A hexagon in the magnetic field B = 0.5

The vertices are (0, 0), (2, 0), (9, 3), (10, 7), (2, 6) and (0, 2). Bound the lowest eigenvalue λ₁ of the continuum (−i∇ − A)², with curl A = B and hard walls.

Bounds, including that on |A|, are rounded outwards (lower ones down, upper ones up). Percentages come from the printed bounds.

The flux is 0.5×44.5/2π = 3.54 quanta. Take A = B(0.1x − 0.7y + 2, 0.3x − 0.1y − 1.1).

corner | A/B | squared
(0, 0) | (2, −1.1) | 5.21
(2, 0) | (2.2, −0.5) | 5.09
(9, 3) | (0.8, 1.3) | 2.33
(10, 7) | (−1.9, 1.2) | 5.05
(2, 6) | (−2, −1.1) | 5.21
(0, 2) | (0.6, −1.3) | 2.05

So |A| ≤ 2.29B, and by the triangle inequality no √λₙ moves faster than 2.29 per unit of B. If the bound so carried for level n exceeds Ritz value n − 1, Lehmann–Goerisch restores tight lower bounds below n. Each step thus spends at least one level. At B = 0, where Lehmann–Goerisch starts the chain from Liu's bound on a higher level, 0.54496 ≤ λ₁ ≤ 0.54498. Each row carries one bound to the next field, checks it against the Ritz value below it, and encloses λ₁ there.

at the old B | new B | carried bound | Ritz | λ₁
λ₂₃ ≥ 8.183 | 0.03 | (√8.183 − 0.0687)² ≥ 7.794 | λ₂₂ ≤ 7.628 | 0.5454 to 0.5455
λ₂₁ ≥ 7.501 | 0.055 | (√7.501 − 0.05725)² ≥ 7.190 | λ₂₀ ≤ 7.020 | 0.5467 to 0.5468
λ₁₉ ≥ 6.882 | 0.09 | (√6.882 − 0.08015)² ≥ 6.467 | λ₁₈ ≤ 6.359 | 0.5496 to 0.5497
λ₁₇ ≥ 6.195 | 0.115 | (√6.195 − 0.05725)² ≥ 5.913 | λ₁₆ ≤ 5.815 | 0.5526 to 0.5527
λ₁₅ ≥ 5.660 | 0.16 | (√5.660 − 0.10305)² ≥ 5.180 | λ₁₄ ≤ 5.119 | 0.5597 to 0.5598
λ₁₄ ≥ 5.089 | 0.185 | (√5.089 − 0.05725)² ≥ 4.833 | λ₁₃ ≤ 4.792 | 0.5646 to 0.5647
λ₁₃ ≥ 4.769 | 0.195 | (√4.769 − 0.0229)² ≥ 4.669 | λ₁₂ ≤ 4.642 | 0.5668 to 0.5669
λ₁₂ ≥ 4.604 | 0.235 | (√4.604 − 0.0916)² ≥ 4.219 | λ₁₁ ≤ 4.170 | 0.5766 to 0.5767
λ₁₁ ≥ 4.157 | 0.27 | (√4.157 − 0.08015)² ≥ 3.836 | λ₁₀ ≤ 3.792 | 0.5867 to 0.5868
λ₁₀ ≥ 3.778 | 0.285 | (√3.778 − 0.03435)² ≥ 3.645 | λ₉ ≤ 3.616 | 0.5914 to 0.5915
λ₉ ≥ 3.597 | 0.33 | (√3.597 − 0.10305)² ≥ 3.216 | λ₈ ≤ 3.194 | 0.6069 to 0.6070
λ₈ ≥ 3.179 | 0.375 | (√3.179 − 0.10305)² ≥ 2.822 | λ₇ ≤ 2.787 | 0.6246 to 0.6247
λ₇ ≥ 2.780 | 0.415 | (√2.780 − 0.0916)² ≥ 2.482 | λ₆ ≤ 2.461 | 0.6420 to 0.6421
λ₆ ≥ 2.451 | 0.45 | (√2.451 − 0.08015)² ≥ 2.206 | λ₅ ≤ 2.186 | 0.6585 to 0.6586
λ₅ ≥ 2.182 | 0.5 | (√2.182 − 0.1145)² ≥ 1.856 | λ₄ ≤ 1.797 | 0.684136 to 0.684145

After 15 steps with 566 quintic functions (2.6 s), 0.684136 ≤ λ₁ ≤ 0.684145, a width of 0.0065% of the magnetic shift, which is about 0.684145 − 0.54496 = 0.139185. Also 0.9508 ≤ λ₂ ≤ 0.9509 and 1.323 ≤ λ₃ ≤ 1.324. The Landau bound λ₁ ≥ B reaches 73% of λ₁, and the diamagnetic bound, which is the field-free 0.54496, reaches 80%. Uncertified, the field-free state has the position covariance C ≈ [2.25, 0.59; 0.59, 1.03], so its shift B² det C/tr C ≈ 0.150 in the best linear gauge is 1.08 times the true one.